The quadrupole moment Θ_zz of HOBe from energy bounds alone

HOBe is linear, in the order H–O–Be along z. It has O–H = 0.95 Å and O–Be = 1.40 Å. Ĥ is the Coulomb Hamiltonian of 7 electrons (6 more are frozen) in 8 orbitals: 4σ² 1π⁴ 5σ¹ of Hartree–Fock (ROHF) in cc-pVDZ, and the 4 virtual combinations closest to the ANO-RCC-MB space. Its rounded integrals define a finite-basis problem, not the continuum one. Energies are in mEh, with totals counted from E(ROHF) = −90.102 Eh. The spin-averaged Fock levels are 4σ −722 (74% on O), 1π −501 (92% on O), 5σ −111 (99% on Be), 2π 196 (92% on Be), 6σ 401 (52% on Be) and 7σ 714 (45% on H). Percentages are uncertified weights of orbitals on atoms and, below, of vectors in excitations i → a of the ROHF determinant (only the largest are listed).

ψ is the lowest of 616 ²A₁ states (in C₂v), and A is the quadrupole moment Θ_zz, ½Σq(3z² − r²) over all charges q, about the centre of nuclear charge (in ea₀²). Operators are projected on these states. Enclose ⟨A⟩ in ψ from the concavity of the lowest energy of Ĥ + λA, using a sharp floor under the second level and these trial states, found anew at each λ in fixed orbitals: configuration interaction truncated by excitation rank. Bounds are rounded outwards. Widths are taken from the printed bounds; other table entries, intermediate steps and diagnostics use unrounded values.

As exceptions, the worked example's bounds on ⟨A⟩, its δ, each λ* and ratios quoted in the text come from the printed numbers. The Ritz bound U is rounded up, and Temple's L down.

Shell by shell, ROHF gives 14.787 (nuclei and frozen electrons) − 2×1.991 (4σ) − 4×0.008 (1π) − 10.483 (5σ) ≈ 0.29. A's spectrum lies between A₋ = −33.1 and A₊ = 15.6. With ψ as a trial state, the lowest ²A₁ level of Ĥ + λ(A − 0.3) obeys E₀(λ) ≤ E₀(0) + λ(⟨A⟩ − 0.3). So ⟨A⟩ is enclosed by a Ritz bound U ≥ E₀(0) and Temple's L = E − σ²/(β − E) ≤ E₀(±λ), where E and σ are a trial state's mean energy and spread. β is the second level (at λ = 0, 93% 1π → 2π) rounded down, and is proved by an untimed Cholesky factorization after lifting the lowest state. λ is in mEh per ea₀².

CISDT (258 functions) has U = −37.74. At λ = 10, L = −43.238 − 35.283²/(261 + 43.238) > −47.34, so ⟨A⟩ ≥ 0.3 + (−47.34 + 37.74)/10 ≈ −0.7. At λ = −5, L = −40.184 − 33.850²/(282 + 40.184) ≈ −43.75, so ⟨A⟩ ≤ 0.3 + (−37.74 + 43.75)/5 ≈ 1.6.
λ | E | σ | β | L | ⟨A⟩
−20 | −77.64 | 36.7 | 246 | −81.81 | ≤ 2.6
−10 | −47.11 | 34.3 | 278 | −50.74 | ≤ 1.6
−5 | −40.18 | 33.9 | 282 | −43.75 | ≤ 1.6
−2 | −38.24 | 33.8 | 281 | −41.83 | ≤ 2.4
−1 | −37.92 | 33.9 | 280 | −41.53 | ≤ 4.1
0 | −37.75 | 33.9 | 279 | −41.38 | –
2 | −37.84 | 34.1 | 277 | −41.53 | ≥ −1.6
5 | −38.99 | 34.4 | 272 | −42.80 | ≥ −0.8
10 | −43.24 | 35.3 | 261 | −47.34 | ≥ −0.7
20 | −58.80 | 37.8 | 229 | −63.77 | ≥ −1.1
50 | −144.52 | 49.0 | −47 | −169.12 | ≥ −2.4

Summed over excited states, the uncertified curvature −E₀″(0) is χ = 2×1.65²/358 (80% 1π → 2π) + 2×3.73²/408 (69% 5σ → 6σ) + 2×2.59²/636 (40% 1π 5σ → 2π 6σ) + 2×2.53²/763 (86% 4σ → 6σ) + … ≈ 0.147. If the uncertainty δ = U − L(0) = 3.64 and χ stayed constant, ±λ would give a width of 2δ/λ + χλ, which is least, 2.1, at λ* = √(7.28/0.147) ≈ 7.0. Of the actual 2.3, rounding aside, about 48% comes from curvature, 47% from the errors of L and the rest from the error of U.

For each trial space, trying round λ in a range set by λ*, the excitation gap and A's spread, and with the width in units of 0.102, the distance from ROHF's 0.291 to the uncertified true 0.393:
trial | dimension | ms each | δ | λ* | best λ tried | lower | upper | width
ROHF | 1 | <0.1 | 220 | 55 | ±20 | −17 | A₊ | 320
CIS | 12 | 0.2 | 220 | 55 | 20, −50 | −13 | 10 | 230
CISD | 79 | 0.3 | 19 | 16 | 20, −10 | −2.0 | 3.7 | 56
CISDT | 258 | 2 | 3.6 | 7.0 | 10, −5 | −0.7 | 1.6 | 23
CISDTQ | 478 | 7 | 0.60 | 2.9 | ±2 | −0.04 | 0.86 | 8.8
CISDTQ5 | 588 | 13 | 0.0090 | 0.35 | ±0.5 | 0.33 | 0.45 | 1.2
CISDTQ56 | 614 | 14 | 0.00025 | 0.058 | ±0.05 | 0.384 | 0.402 | 0.18

From CISDT to CISDTQ56, δ shrinks 14000-fold and the width 130-fold. The ROHF value, 0.2908, is first excluded by CISDTQ5, and CISDTQ56 proves that correlation in this space raises ⟨A⟩ by 0.093 to 0.112 ea₀². ⟨A⟩ is positive, as CISDTQ5 is the first to prove. Of the uncertified shift, 0.102, changes of occupation (chiefly 4σ −0.017, 1π −0.040, 2π +0.039, 6σ +0.006 and 7σ +0.015) supply −0.123. The other 0.225 is off-diagonal, A_pq times the density matrix, with its largest terms from 5σ–6σ (2×4.22×0.0198 ≈ 0.17), 5σ–7σ (2×3.35×0.00685 ≈ 0.046) and 4σ–7σ (2×1.83×0.00853 ≈ 0.031).

Varying O–Be, with new orbitals but λ kept near its best value above, CISDTQ56 gives:
O–Be | ROHF value | β − U | δ | λ | lower | upper
1.20 Å | −0.05 | 391 | 0.00041 | ±0.1 | 0.029 | 0.051
1.40 Å | 0.29 | 317 | 0.00025 | ±0.05 | 0.384 | 0.402
1.60 Å | 0.88 | 257 | 0.00011 | ±0.05 | 0.982 | 0.996
1.90 Å | 2.2 | 179 | 3.2×10⁻⁵ | ±0.02 | 2.2773 | 2.2860
2.20 Å | 3.99 | 116 | 0.00010 | ±0.02 | 3.933 | 3.952

So ⟨A⟩ rises at each step from 1.20 Å to 2.20 Å.